Weighted clusters for a compass-type model on the triangular lattice

Spins 1/2 with Pauli matrices σ = (X, Y, Z) sit on the infinite triangular lattice. Its 2D cell has three sites (A1 to A3), and A2(−1,0) is A2 shifted by (−1,0) cells. Each cell's nine bonds are equivalent, with K = 1: x-bonds A1–A2, A1–A2(−1,0), A1–A2(−1,1); y-bonds A1–A3, A1–A3(−1,0), A1–A3(0,−1); z-bonds A2–A3, A2–A3(0,−1), A2–A3(1,−1).
H = Σ K σᵞᵢσᵞⱼ counts each bond once. Here γ is the bond's own axis. Bound the ground-state energy per site, e.

Bounds are rounded outwards (lower ones down, upper ones up). Gaps and percentages come from the printed numbers.

Let k be the mean of ⟨σᵞσᵞ⟩ over the bonds. Then e = 3k. A symmetry that permutes the bonds' axes permutes X, Y and Z with them, by a rotation that includes time reversal if the permutation is odd. A site's half of its bonds splits by axis into anticommuting sums, with norms (1.5, 1.5) at A1. Their squares add, so e ≥ −√(1.5² + 1.5²) ≥ −2.1214.

Any state bounds e from above. These repeat a unit along the given cell vectors, perhaps with commuting or disjoint gates on top, so that interval arithmetic can evaluate them on the infinite lattice.
optimized unit | repeated by | e ≤
three unentangled spins | (1,0) (0,1) | −1.5 + 10⁻⁶
three spins with 9 commuting gates exp(−iθSᶻSᶻ), one a bond, in local axes | (1,0) (0,1) | −1.5618
one 15-site cluster | (2,−3) (1,1) | −1.5463
one 12-site cluster joined by two 4-site gates | (2,0) (0,2) | −1.5623

For Anderson's cluster bound, spread one cell's total coupling, 9 for k, over the matching terms in a cluster, to make an operator W. Averaged over its symmetry copies, ⟨W⟩ = 3e in the ground state, so e ≥ λ/3 for its lowest eigenvalue λ. The weights can be tuned, and other terms added with weights that cancel over equivalent places, since neither changes that average. These are six of 43 clusters tried with tuned weights, each the best trade-off of bound and simplicity in its size range, except IV, picked as a weaker contrast:
I, a triangle: A1, A2, A3
II, A1 with its six neighbours: A1, A2, A3, A2(−1,0), A3(−1,0), A3(0,−1), A2(−1,1)
III, A1 with its six neighbours and two further sites: A1, A2, A3, A3(0,−1), A3(−1,0), A2(−1,0), A2(−1,1), A1(0,1), A1(0,−1)
IV, a triangle with six of its nine neighbours: A1, A2, A3, A1(0,1), A2(−1,0), A2(0,1), A3(−1,0), A1(1,−1), A3(1,−1)
V, A1 with its six neighbours and four further sites: A1, A2, A3, A3(0,−1), A3(−1,0), A2(−1,0), A2(−1,1), A1(0,1), A1(0,−1), A1(−1,0), A1(−1,1)
VI, A1 with its six neighbours and six further sites: A1, A2, A3, A3(0,−1), A3(−1,0), A2(−1,0), A2(−1,1), A1(0,1), A1(0,−1), A1(−1,0), A1(−1,1), A3(−1,1), A3(−1,−1)

The table has certified lower bounds on e, with the number of free weights in brackets. The gap is from a row's best bound to the best trial state's energy, relative to that energy's magnitude, 1.5623.
cluster | sites | bonds | equal weights | tuned weights | added pair terms | added four-site terms | gap | seconds
I | 3 | 3 | −1.7321 | none free | none free | not run | 11% | <0.1
II | 7 | 12 | −1.8136 | −1.6564 (1) | −1.6564 (4) | −1.6516 (10) | 5.7% | 0.3
III | 9 | 16 | −1.6804 | −1.6429 (4) | −1.6318 (24) | not run | 4.4% | 0.7
IV | 9 | 12 | −1.7030 | −1.6979 (2) | −1.6708 (10) | −1.6618 (52) | 6.4% | 8
V | 11 | 20 | −1.6710 | −1.6296 (10) | −1.6171 (81) | not run | 3.5% | 23
VI | 13 | 26 | −1.7168 | −1.6152 (13) | not run | not run | 3.4% | 17
On VI, tuned weights close 66% of the gap from −1.7168. The 7 sites of II beat the 9 of IV by 0.0102.

Number the sites of VI from 1 to 13. Each row's terms share its weight evenly.
for | terms | equal weight | mean in a ground state of that W | tuned weight
k | 1–2 | 9/26 | −0.379 | 0.4
k | 1–3, 1–4 | 9/13 | −0.612 | 1
k | 1–5 | 9/26 | −0.714 | 0.7
k | 1–6, 1–7 | 9/13 | −0.402 | 1.3
k | 2–3, 2–4 | 9/13 | −0.629 | 0.4
k | 3–7, 4–6 | 9/13 | −0.562 | 0.9
k | 3–8, 4–9 | 9/13 | −0.689 | 0.4
k | 5–6, 5–7 | 9/13 | −0.431 | 1.2
k | 5–10, 5–11 | 9/13 | −0.809 | 0.5
k | 6–9, 7–8 | 9/13 | −0.348 | 0.6
k | 6–10, 7–11 | 9/13 | −0.333 | 0.7
k | 6–13, 7–12 | 9/13 | −0.364 | 0.5
k | 8–12, 9–13 | 9/13 | −0.853 | 0.2
k | 10–13, 11–12 | 9/13 | −0.860 | 0.2
Equal weights let k be −0.860 on 10–13 but −0.333 on the equivalent 6–10. Tuning gives these two terms the weights 0.10 and 0.35, and both means become −0.538 in a mixture of the tuned W's lowest states. With these rounded weights, interval Cholesky factorization proves W ≥ −4.8475, so e ≥ −1.6159. The table's −1.6152 comes from a separate certificate, with the weights tuned to seven decimals.

The best lower bound is the table's entry for VI with tuned weights, whose certificate isn't printed. So −1.6152 ≤ e ≤ −1.5623, which is 0.0623 to 0.1152 below the unentangled state's −1.5. Diagonalizing 12 sites with periods (2,−2) (1,1) gives an uncertified −1.6160, which the lower bound rules out for the infinite lattice.